The P1–P2 midpoint density in diphosphane from energy bounds alone

Diphosphane, H₄P₂, has the SMILES PP, whose order numbers its heavy atoms. The conformer taken has these (x, y, z) in Å and their images under x → −x and (y, z) → (−y, −z): P1 (0, −0.06, −1.09), H on P1 (−1.03, 0.91, −1.25). Ĥ is the Coulomb Hamiltonian of 10 electrons (24 more are frozen) in 9 orbitals: 2au² 2bg² 6ag² 6bu² 7ag² of Hartree–Fock (RHF) in cc-pVDZ, and the span of their 4 most occupied MP2 natural virtuals. Its rounded integrals define a finite-basis problem, not the continuum one. Energies are in mEh, with totals counted from E(RHF) = −683.792 Eh. The Fock levels are 2au −554 (53% on H), 2bg −495 (64% on H), 6ag −462, 6bu −449, 7ag −337, 7bu 254, 3au 270 (47% on H), 3bg 289 and 8ag 412. Percentages are uncertified weights of orbitals on atoms (all H together) and, below, of vectors in excitations i → a of the RHF determinant (only the largest are listed).

ψ is the lowest of 1368 ¹Ag states (in C₂h), and A is the P1–P2 midpoint density, the density of all electrons halfway between those nuclei (in a₀⁻³). Operators are projected on these states. Enclose ⟨A⟩ in ψ from the concavity of the lowest energy of Ĥ + λA, using a sharp floor under the second level and these trial states, found anew at each λ in fixed orbitals: configuration interaction truncated by excitation rank. Bounds are rounded outwards. Widths are taken from the printed bounds; other table entries, intermediate steps and diagnostics use unrounded values.

As exceptions, the worked example's bounds on ⟨A⟩, its δ, each λ* and ratios quoted in the text come from the printed numbers. The Ritz bound U is rounded up, and Temple's L down.

Shell by shell, RHF gives 0.04157 (frozen electrons) + 2×0.03741 (6ag) + 2×0.00681 (7ag) ≈ 0.1300. A's spectrum lies between A₋ = 0.041 and A₊ = 0.202. With ψ as a trial state, the lowest ¹Ag level of Ĥ + λ(A − 0.13) obeys E₀(λ) ≤ E₀(0) + λ(⟨A⟩ − 0.13). So ⟨A⟩ is enclosed by a Ritz bound U ≥ E₀(0) and Temple's L = E − σ²/(β − E) ≤ E₀(±λ), where E and σ are a trial state's mean energy and spread. β is the second level (at λ = 0, 75% 6bu → 7bu) rounded down, and is proved by an untimed Cholesky factorization after lifting the lowest state. λ is in mEh per a₀⁻³.

CISDT (276 functions) has U = −48.99. At λ = 1000, L = −56.074 − 56.531²/(366 + 56.074) ≈ −63.65, so ⟨A⟩ ≥ 0.13 + (−63.65 + 48.99)/1000 ≈ 0.115. At λ = −1000, L = −51.879 − 52.709²/(382 + 51.879) ≈ −58.29, so ⟨A⟩ ≤ 0.13 + (−48.99 + 58.29)/1000 ≈ 0.140.
λ | E | σ | β | L | ⟨A⟩
−5000 | −149.86 | 48.4 | 243 | −155.82 | ≤ 0.152
−2000 | −64.29 | 50.3 | 375 | −70.05 | ≤ 0.141
−1000 | −51.88 | 52.7 | 382 | −58.29 | ≤ 0.140
−500 | −49.21 | 53.9 | 382 | −55.94 | ≤ 0.144
−200 | −48.78 | 54.5 | 380 | −55.72 | ≤ 0.164
0 | −49.00 | 54.9 | 379 | −56.04 | –
200 | −49.61 | 55.3 | 377 | −56.77 | ≥ 0.091
500 | −51.28 | 55.8 | 374 | −58.60 | ≥ 0.110
1000 | −56.07 | 56.5 | 366 | −63.65 | ≥ 0.115
2000 | −73.11 | 57.8 | 344 | −81.13 | ≥ 0.113
5000 | −178.21 | 65.2 | 229 | −188.64 | ≥ 0.102

Summed over excited states, the uncertified curvature −E₀″(0) is χ = 2×0.0153²/430 (75% 6bu → 7bu) + 2×0.0117²/491 (61% 7ag → 8ag) + 2×0.0472²/624 (72% 6ag → 8ag) + 2×0.0100²/672 (51% 7ag² → 7bu²) + … ≈ 9.98×10⁻⁶. If the uncertainty δ = U − L(0) = 7.05 and χ stayed constant, ±λ would give a width of 2δ/λ + χλ, which is least, 0.024, at λ* = √(14.10/(9.98×10⁻⁶)) ≈ 1200. Of the actual 0.025, rounding aside, about 46% comes from the errors of L, 42% from curvature and the rest from the error of U. Upper bounds E cannot replace L: doing so at λ = ±10 would claim [0.127890, 0.127990], and miss the true 0.127818.

For each trial space, trying round λ in a range set by λ*, the excitation gap and A's spread, and with the width in units of 0.00217, the distance from RHF's 0.12999 to the uncertified true 0.12782:
trial | dimension | ms each | δ | λ* | best λ tried | lower | upper | width
RHF | 1 | <0.1 | 140 | 5300 | ±2000 | A₋ | A₊ | 74
CISD | 66 | 0.4 | 7.7 | 1200 | ±1000 | 0.113 | 0.141 | 13
CISDT | 276 | 4 | 7.0 | 1200 | ±1000 | 0.115 | 0.140 | 12
CISDTQ | 717 | 35 | 0.14 | 170 | ±200 | 0.1261 | 0.1295 | 1.6
CISDTQ5 | 1116 | 120 | 0.10 | 140 | ±200 | 0.1263 | 0.1294 | 1.4
CISDTQ56 | 1322 | 200 | 0.00059 | 11 | ±10 | 0.12770 | 0.12793 | 0.11

From CISDT to CISDTQ56, δ shrinks 12000-fold and the width 110-fold. The RHF value, 0.129989, is first excluded by CISDTQ, and CISDTQ56 proves that correlation in this space lowers ⟨A⟩ by 0.00205 to 0.00229 a₀⁻³. Of the uncertified shift, −0.00217, changes of occupation (chiefly 6bu −0.026, 7ag −0.032, 7bu +0.032, 3au +0.029 and 3bg +0.026) supply −0.00033. The other −0.00184 is off-diagonal, A_pq times the density matrix, with its largest terms from 6ag–8ag (2×0.0366×(−0.0132) ≈ −0.00097) and 7ag–8ag (2×0.0156×(−0.0276) ≈ −0.00086).

Varying P1–P2 (moving its two sides rigidly), with new orbitals but λ kept near its best value above, CISDTQ56 gives:
P1–P2 | RHF value | β − U | δ | λ | lower | upper
1.90 Å | 0.1926 | 467 | 0.00055 | ±10 | 0.19052 | 0.19079
2.18 Å | 0.13 | 430 | 0.00059 | ±10 | 0.12770 | 0.12793
2.60 Å | 0.0682 | 294 | 0.0012 | ±20 | 0.06547 | 0.06567
2.90 Å | 0.043 | 223 | 0.0023 | ±50 | 0.04006 | 0.04026
3.50 Å | 0.0191 | 151 | 0.0075 | ±50 | 0.01567 | 0.01600

So ⟨A⟩ falls at each step from 1.90 Å to 3.50 Å.